When does a Dirac level dive? Critical couplings of the softened Coulomb field (r + 0.04)/(r² + 0.04r + 0.0016) in two dimensions

In the continuum in two dimensions (ħ = c = 1, unit mass), the radial Dirac equations are G′ + κG/r = (1 + E − V)F and F′ − κF/r = (1 − E + V)G. Here V = −ζf, with f = (r + 0.04)/(r² + 0.04r + 0.0016). For κ = −1/2, 1/2 and −3/2, bound the ζ at which the lowest level reaches the lower continuum, E = −1. Errors are relative to that ζ.

Bounds are rounded outwards (lower ones down, upper ones up). Errors come from the printed numbers.

At E = −1, eliminating F leaves the form ∫[(G′ + κG/r)²/(ζf) + (2 − ζf)G²] dr, which is positive until the level dives. Completing the square with any y(r) gives ζ ≥ inf L, where L = (2 + y′ − 2κy/r)/((1 + y²)f). Setting the form to zero for a trial G, with averages in G², gives ζ ≤ (1 + √(1 + PK))/P, with P = ⟨f⟩ and K = ⟨(G′/G + κ/r)²/f⟩. From a simple start, and with coefficients from convex optimization, each step adds the term that does best and can be rounded and proved in interval arithmetic, with near ties going to the shorter formula. A few of the others, picked by rank, are compared with it, using unrounded and uncertified optima. The tables give L at a few radii, the lower bound's error, and the time to round and prove it. Errors are measured from the middle of a validated node count's interval.

Take κ = −1/2.
1. With y = 0.8, L = (2 + 0.8/r)/(1.64f) ≥ 0.678, tightest at r ≈ 0.094.
2. Adding 1/(0.2 + r) removes 88% of the error. That gain would be 95% as large with ln(1 + 10r) and 41% with e^(−20r). With y = 1.9 − 0.362/(0.2 + r), y′ + y/r = 1.9/r − 1.81/(r(1 + 5r)²) and L ≥ 0.939, tightest at r ≈ 0.036 and 0.36.
3. Adding r e^(−20r) removes 59% of the error. That gain would be 97% as large with r/√(0.04 + r²) and 28% with 1/(0.1 + r). With y = 1.91 − 0.382/(0.2 + r) + 3r e^(−20r), y′ + y/r = 1.91/r − 1.91/(r(1 + 5r)²) + (6 − 60r)e^(−20r) and L ≥ 0.959, tightest at r ≈ 0.048 and 0.37.
A node count gives 0.9731 < ζ < 0.9732.
step | L(0.01) | L(0.047) | L(0.14) | L(0.39) | L(1) | error | time
1 | 2.100 | 0.758 | 0.700 | 0.973 | 1.710 | 30% | 20 ms
2 | 1.134 | 0.945 | 0.973 | 0.940 | 1.085 | 3.5% | 60 ms
3 | 1.002 | 0.959 | 0.967 | 0.960 | 1.093 | 1.5% | 0.1 s
G = √r e^(−4.6r) has P ≈ 6.73286 and K = ⟨4.6²/f⟩ ≈ 4.78574, so ζ ≤ 1.005 (3.3%).

Take κ = 1/2.
1. With y = −0.8, L = (2 + 0.8/r)/(1.64f) ≥ 0.67, tightest at r ≈ 0.094.
2. Adding 1/√r removes 86% of the error. That gain would be 90% as large with 1/(0.05 + r). With y = 0.8 − 0.5/√r, y′ − y/r = −0.8/r + 0.75/r^(3/2) and L ≥ 1.168, tightest at r ≈ 0.040 and 0.30.
3. Adding r e^(−5r) removes 60% of the error. That gain would be 98% as large with r/√(0.01 + r²). With y = 1.12 − 0.531/√r − 2.8r e^(−5r), y′ − y/r = −1.12/r + 0.7965/r^(3/2) + 14r e^(−5r) and L ≥ 1.215, tightest at r ≈ 0.045, 0.17 and 0.61.
A node count gives 1.2466 < ζ < 1.2467.
step | L(0.009) | L(0.039) | L(0.11) | L(0.32) | L(1) | error | time
1 | 2.31 | 0.81 | 0.68 | 0.89 | 1.71 | 46% | 10 ms
2 | 1.571 | 1.168 | 1.229 | 1.174 | 1.792 | 6.3% | 70 ms
3 | 1.588 | 1.219 | 1.223 | 1.234 | 1.338 | 2.5% | 0.1 s
G = r^(3/2) e^(−8.1r) has P ≈ 4.98310 and K = ⟨(2/r − 8.1)²/f⟩ ≈ 6.50525, so ζ ≤ 1.37 (9.9%). G = r^(5/2) e^(−13r^(1/3)) has P ≈ 3.97061 and K = ⟨(3/r − 13/(3r^(2/3)))²/f⟩ ≈ 3.75925, so ζ ≤ 1.257 (0.83%).

Take κ = −3/2.
1. With y = 0.9, L = (2 + 2.7/r)/(1.81f) ≥ 1.75, tightest at r ≈ 0.15.
2. Adding ln(1 + 50r) removes 91% of the error. That gain would be 91% as large with 1/(0.1 + r). The constant drops out. With y = 0.395 ln(1 + 50r), y′ + 3y/r = 1.185 ln(1 + 50r)/r + 19.75/(1 + 50r) and L ≥ 1.961, tightest at r ≈ 0.18.
3. Adding r/√(0.0001 + r²) removes 74% of the error. That gain would be 95% as large with r/(0.01 + r). With y = 0.424 ln(1 + 50r) − 0.077r/√(0.0001 + r²), y′ + 3y/r = 1.272 ln(1 + 50r)/r + 21.2/(1 + 50r) − 30.8(1 + 7500r²)/(1 + 10000r²)^(3/2) and L ≥ 1.9757, tightest at r ≈ 0.33.
A node count gives 1.98098 < ζ < 1.98099.
step | L(0.03) | L(0.084) | L(0.18) | L(0.4) | L(1) | error | time
1 | 2.69 | 1.83 | 1.76 | 1.95 | 2.60 | 12% | 10 ms
2 | 2.154 | 1.977 | 1.961 | 1.973 | 2.068 | 1.0% | 30 ms
3 | 2.0086 | 1.9763 | 1.9783 | 1.9767 | 2.0397 | 0.27% | 80 ms
G = r^(3/2) e^(−9.1r) has P ≈ 5.51879 and K = ⟨9.1²/f⟩ ≈ 18.8104, so ζ ≤ 2.037 (2.8%). G = r^(5/2) e^(−14r^(1/3)) has P ≈ 4.82280 and K = ⟨(1/r − 14/(3r^(2/3)))²/f⟩ ≈ 14.9966, so ζ ≤ 1.9829 (0.097%).

The local and trial bounds alone prove that κ = −1/2 dives before κ = 1/2, and prove that κ = 1/2 dives before κ = −3/2.